Closed-walk bounds for the Γ-matrix Kitaev model on the boracite net

Spins 3/2, each with five anticommuting Hermitian matrices Γ that square to 1, sit on the infinite boracite net (four- and three-coordinated sites). Its 3D cell has seven sites (A1 to A3, B1 to B4), and B4(1,0,0) is B4 shifted by (1,0,0) cells. Each cell's twelve bonds are equivalent, with K = 1: A1–B1, A1–B2, A1–B3, A1–B4(1,0,0), A2–B1, A2–B2(−1,−1,0), A2–B3(0,−1,0), A2–B4, A3–B1(0,0,1), A3–B2(−1,0,1), A3–B3, A3–B4.
A site uses a different Γ for each of its bonds in H = Σ K ΓᵢΓⱼ. Bound the ground-state energy per site, e, without assuming a flux sector.

Bounds are rounded outwards (lower ones down, upper ones up), and any percentage after “over” down. Gaps come from the printed bounds.

Kitaev's mapping turns H into free Majorana fermions with conserved bond signs uᵢⱼ = −uⱼᵢ = ±1. For the best signs, e = −⟨|ε|⟩/2, averaged over the eigenvalues ε of Mᵢⱼ = iKuᵢⱼ. Row sums show |ε| ≤ 4. The moments μₙ = ⟨εⁿ⟩ count closed walks, and odd loops cancel against their reverses. Let w₁, w₂, w₃, w₄ be the mean product of iu around these loops, from −1 (π flux) to 1:
w₁: A1–B1–A2–B4–A3–B3, four hexagons a cell
w₂: A1–B3–A3–B1(0,0,1)–A1(0,0,1)–B2(0,0,1)–A3(1,0,0)–B4(1,0,0), three octagons a cell
w₃: A2–B1–A3(0,0,−1)–B2(−1,0,0)–A2(0,1,0)–B3–A3–B4, three octagons a cell
w₄: A1–B1–A2–B4–A3–B1(0,0,1)–A1(0,0,1)–B2(0,0,1)–A3(1,0,0)–B4(1,0,0), twelve decagons a cell
With ΣK² = 4 at A1 and 3 at B1,
  μ₂ = 24/7
  μ₄ = 144/7
  μ₆ = 144 + (48/7)w₁
  μ₈ = 7632/7 + (960/7)w₁ + (48/7)w₂ + (48/7)w₃
  μ₁₀ = 60624/7 + 1920w₁ + (1200/7)w₂ + (1200/7)w₃ + (240/7)w₄

Per cell, M maps the amplitudes of four B sites onto only three A sites, so 1/7 of the modes are zero in every sector. Leaving those out makes μ₀ = 6/7. Cauchy–Schwarz gives e ≥ −√(μ₀μ₂)/2 ≥ −0.8572. An even polynomial that touches t = |ε| from above at 3/2 and 3 uses more:
  8019 + 6075t² − 432t⁴ + 16t⁶ − 13122t = (2t − 3)²(t − 3)²(99 + 36t + 4t²) ≥ 0.
Averaging gives 13122⟨|ε|⟩ ≤ 147834/7 + (768/7)w₁, which is at most 148602/7, at w₁ = 1. So e ≥ −24767/30618 > −0.8090.

For a trial sector, take u = 1 along each bond as listed, but −1 on A1–B2, A2–B1 and A3–B4, repeated by (1,0,0), (0,1,1) and (0,1,−1). Then w₁ = 1, w₂ = −1, w₃ = 1 and w₄ = −1, and this sector has μ₄ = 144/7 and μ₆ = 1056/7. Hölder's inequality gives e ≤ −√(μ₂³/μ₄)/2 ≤ −0.6998, and polynomials under |ε| of degree 8, 12, 16 and 32 give −0.7729, −0.7886, −0.7937 and −0.7974. An uncertified band sum is −0.7979.

Any even polynomial above |ε| on [0, 4] bounds e from below once every loop is given its worst flux. A linear program picks one of each degree, and Sturm's theorem checks it. The last two columns describe the uncertified optimum, and like the gap they use the loop relations.
degree | loop types | e ≥ | with loop relations | relative gap to −0.7974 | touches at t | w₁, w₂, w₃, w₄
2 | 0 | −0.8572 | −0.8572 | 7.5% | 2.0 | –
4 | 0 | −0.8316 | −0.8316 | 4.3% | 1.8, 4.0 | –
6 | 1 | −0.8082 | −0.8082 | 1.4% | 1.4, 2.8 | 1
8 | 3 | −0.8066 | −0.8059 | 1.1% | 1.3, 2.7, 4.0 | 1, −1, 1
10 | 4 | −0.8045 | −0.8006 | 0.40% | 1.0, 2.0, 3.0 | 1, −0.92, 1, −0.92
12 | 11 | −0.8045 | −0.8002 | 0.35% | 1.0, 2.0, 3.0, 4.0 | 1, −1, 1, −1
14 | 27 | −0.8045 | −0.7990 | 0.20% | 0.9, 1.8, 2.5, 3.0 | 1, −0.90, 1, −0.90
16 | 96 | −0.8045 | −0.7988 | 0.18% | 0.8, 1.7, 2.3, 3.0, 4.0 | 1, −1, 1, −1
18 | 305 | −0.8045 | −0.7985 | 0.14% | 0.8, 1.6, 2.2, 2.7, 3.0 | 0.91, −0.91, 0.82, −0.82
Two loops of type 1 merge into one of type 3, whose sign is their product. That relation requires 2w₁ − w₃ ≤ 1. Without the relations, the optimum at degree 8 has w₁ = 1 and w₃ = −1, which makes the left side 3.

The best lower bound is the table's entry for degree 18 with loop relations, from a separate polynomial that isn't printed. So −0.7985 ≤ e ≤ −0.7974. At degree 18 with the loop relations, w₁ ≤ 0.45 would force e ≥ −0.7973, so over 72% of those hexagons have zero flux; and w₂ ≥ 0.48 would force e ≥ −0.7973, so over 26% of those octagons have π flux; and w₃ ≤ −0.1 would force e ≥ −0.7973, so over 45% of those octagons have zero flux. The 0.0011 between the bounds is too wide for this energy argument to fix the sign of w₂ or w₃. Only w₁, w₂ and w₃ were tested in this way.